The best shape of cluster for the t–J–V model on the honeycomb lattice at n = 3/4

Spin-½ electrons move on an infinite two-dimensional lattice with sites A and B in each cell, and the operators c are projected so that no site is doubly occupied. Each cell's bonds, with the far end's cell offset in brackets, are A–B, B–A(1,0), B–A(0,1). Each site has three bonds.

  H = Σ_bonds [−t T_ij + V n_i n_j + J(S_i·S_j − (1/4) n_i n_j)],

with T_ij = Σ_σ (c†_iσ c_jσ + h.c.), n_i = n_i↑ + n_i↓ and S_i the spin at i. Here t = 1, V = 0.5 and J = 0.3. There are n = 3/4 electrons per site, or 3/2 per cell, and e is the ground-state energy per site.

Which of these clusters of seven sites gives the highest lower bound on e? Sites are named by position, so B10 is site B of cell (1,0).
  (a) A00 B00 A01 B01 A10 A11 B11
  (b) A00 B00 A01 B01 B10 A11 A20
  (c) A01 B01 B10 A11 B11 A12 A20
  (d) A00 B00 A01 B01 A02 A10 A11
  (e) A01 B01 A02 B02 B10 A11 A12
  (f) A01 B01 A02 B02 B10 A11 B11
  (g) A00 B00 A01 B01 A10 B10 A11

Bounds are rounded outwards (lower ones down, upper ones up). Gaps come from the printed numbers.

Averaging a ground state over the lattice's symmetries keeps its energy and gives equivalent terms equal means. All sites are equivalent. So if a cluster operator h has the same total coefficient, for each type of term, as one cell of H − μ Σ n_i, then 2e − 1.5μ = ⟨h⟩, which is at least the lowest level λ of h over all sectors of particle number and Sᶻ. Each bound has its own best μ, and a cluster's means refer to a mixture of the lowest states of h with the right density. A cell has three bonds, so with the sites numbered as listed, equal weights are:
cluster | bonds | shape | weight of a bond | of a site
(a) | 12 23 25 34 46 67 | tree | 1/2 | 2/7
(b) | 12 23 34 46 56 57 | path | 1/2 | 2/7
(c) | 12 24 34 37 45 56 | tree | 1/2 | 2/7
(d) | 12 23 26 34 45 47 | tree | 1/2 | 2/7
(e) | 12 23 26 34 47 56 | tree | 1/2 | 2/7
(f) | 12 23 26 34 56 67 | tree | 1/2 | 2/7
(g) | 12 23 25 34 47 56 67 | 6-ring, one dangling site | 3/7 | 2/7

Upper bounds come from trial states. Uncorrelated sites, filled at random, have energy 459/1280. A Fermi sea with one fixed spin direction on each site (a net spin of 0.38 per site) gives e ≤ −0.1495. Separate strips holding 11/12 of the bonds, in matrix-product states of bond dimension 120, give e ≤ −0.2557. A gap is the distance from a lower bound to −0.2557, relative to the energy 459/1280 + 0.2557 ≈ 0.6143 gained over the uncorrelated sites.

Each bound is at its best μ. N lists the particle numbers in one optimal mixture, with uncertified probabilities.
cluster | equal weights | optimized weights | gap | N | seconds
(a) | −0.5608 | −0.4400 | 30% | 5 (0.75), 6 (0.25) | 0.5
(b) | −0.5354 | −0.4775 | 36% | 5 (0.75), 6 (0.25) | 0.2
(c) | −0.5192 | −0.4269 | 28% | 5 (0.75), 6 (0.25) | 0.2
(d) | −0.5871 | −0.4255 | 28% | 5 (0.75), 6 (0.25) | 0.2
(e) | −0.5541 | −0.4343 | 29% | 5 (0.75), 6 (0.25) | 0.6
(f) | −0.5691 | −0.4186 | 27% | 5 (0.75), 6 (0.25) | 0.4
(g) | −0.4727 | −0.4195 | 27% | 5 (0.75), 6 (0.25) | 0.3

Cluster (f) is best after optimization, while with equal weights (g) is best. More bonds do not settle it: (g) has 7, against 6 in (f). Reweighting helps (d) most, by 0.1616.

The weights of (b), at μ = 3.1, round to
  h = −0.44(T_12 + T_57)/2 − 1.06(T_23 + T_56)/2 − 1.5(T_34 + T_46)/2 + 0.12(S_1·S_2 + S_5·S_7)/2 + 0.32(S_2·S_3 + S_5·S_6)/2 + 0.46(S_3·S_4 + S_4·S_6)/2 + 0.18(n_1 n_2 + n_5 n_7)/2 + 0.47(n_2 n_3 + n_5 n_6)/2 + 0.625(n_3 n_4 + n_4 n_6)/2 − 0.46(n_1 + n_7)/2 − 1.57(n_2 + n_5)/2 − 2.64(n_3 + n_6)/2 − 1.53 n_4.
With 0, 1, 2, … electrons the lowest levels are about 0.00, −2.57, −4.17, −5.04, −5.47, −5.604, −5.607, −5.34. The proved minimum gives e ≥ [−5.6069 + 3.1 × 1.5]/2 ≥ −0.4785. A separate certificate, not shown, has less rounded coefficients, and its own minimum over all particle numbers gives −0.4775.

For (f), at μ = 2.87, h is the sum over rows of the coefficient times the average of the operators.
operators | equal share | mean at equal shares (uncertified) | optimized coefficient, rounded
T_ij, total −3:
  T_12 | 1/6 | 0.39 | −0.37
  T_23 | 1/6 | 0.63 | −0.52
  T_26 | 1/6 | 0.49 | −1.15
  T_34 | 1/6 | 0.38 | −0.21
  T_56, T_67 | 1/3 | 0.53 | −0.75
S_i·S_j, total 0.9:
  S_1·S_2 | 1/6 | −0.24 | 0.06
  S_2·S_3 | 1/6 | −0.09 | 0.14
  S_2·S_6 | 1/6 | −0.03 | 0.37
  S_3·S_4 | 1/6 | −0.34 | 0.02
  S_5·S_6, S_6·S_7 | 1/3 | −0.17 | 0.31
n_i n_j, total 1.275:
  n_1 n_2 | 1/6 | 0.49 | 0.5
  n_2 n_3 | 1/6 | 0.29 | 0.43
  n_2 n_6 | 1/6 | 0.23 | −0.31
  n_3 n_4 | 1/6 | 0.56 | −0.105
  n_5 n_6, n_6 n_7 | 1/3 | 0.36 | 0.76
n_i, total −5.74:
  n_1 | 1/7 | 0.90 | −0.62
  n_2 | 1/7 | 0.59 | −1.81
  n_3 | 1/7 | 0.67 | −0.7
  n_4 | 1/7 | 0.89 | −0.02
  n_5, n_7 | 2/7 | 0.85 | −1.05
  n_6 | 1/7 | 0.50 | −1.54
The levels are about 0.00, −2.98, −4.44, −4.79, −5.05, −5.142, −5.143, −4.84. The proved minimum gives e ≥ [−5.1428 + 2.87 × 1.5]/2 = −0.4189. A separate certificate with less rounded coefficients gives −0.4186. Equal weights let ⟨n_1⟩ exceed ⟨n_6⟩ by 0.40, and the optimum brings both to about 0.75.

The gap 0.1629 of (f) splits among the terms of H by the difference of their uncertified means:
term | coefficient per site | mean in the bound | in the best trial state | part of the gap
T_ij | −1.5 | 0.441 | 0.354 | 0.131
S_i·S_j | 0.45 | −0.190 | −0.128 | 0.028
n_i n_j | 0.6375 | 0.516 | 0.523 | 0.004

Two shapes can share H, each adding its own λ. Pairing (f) with (g) gives −0.4184, and pairing it with (a), (b), (c), (d) or (e) gains nothing at this precision.

Result: −0.4184 ≤ e ≤ −0.2557, a gap of 26%. The lower bound comes from pairing (f) with (g), by a separate certificate that is not shown. The best mean-field energy found, −0.1495, is too high by 0.1062 to 0.2689.

With J and V tripled, the optimized bounds become (a) 0.0169, (b) −0.0560, (c) 0.0390, (d) 0.0419, (e) 0.0268, (f) 0.0548 and (g) 0.0613, so now (g) is best.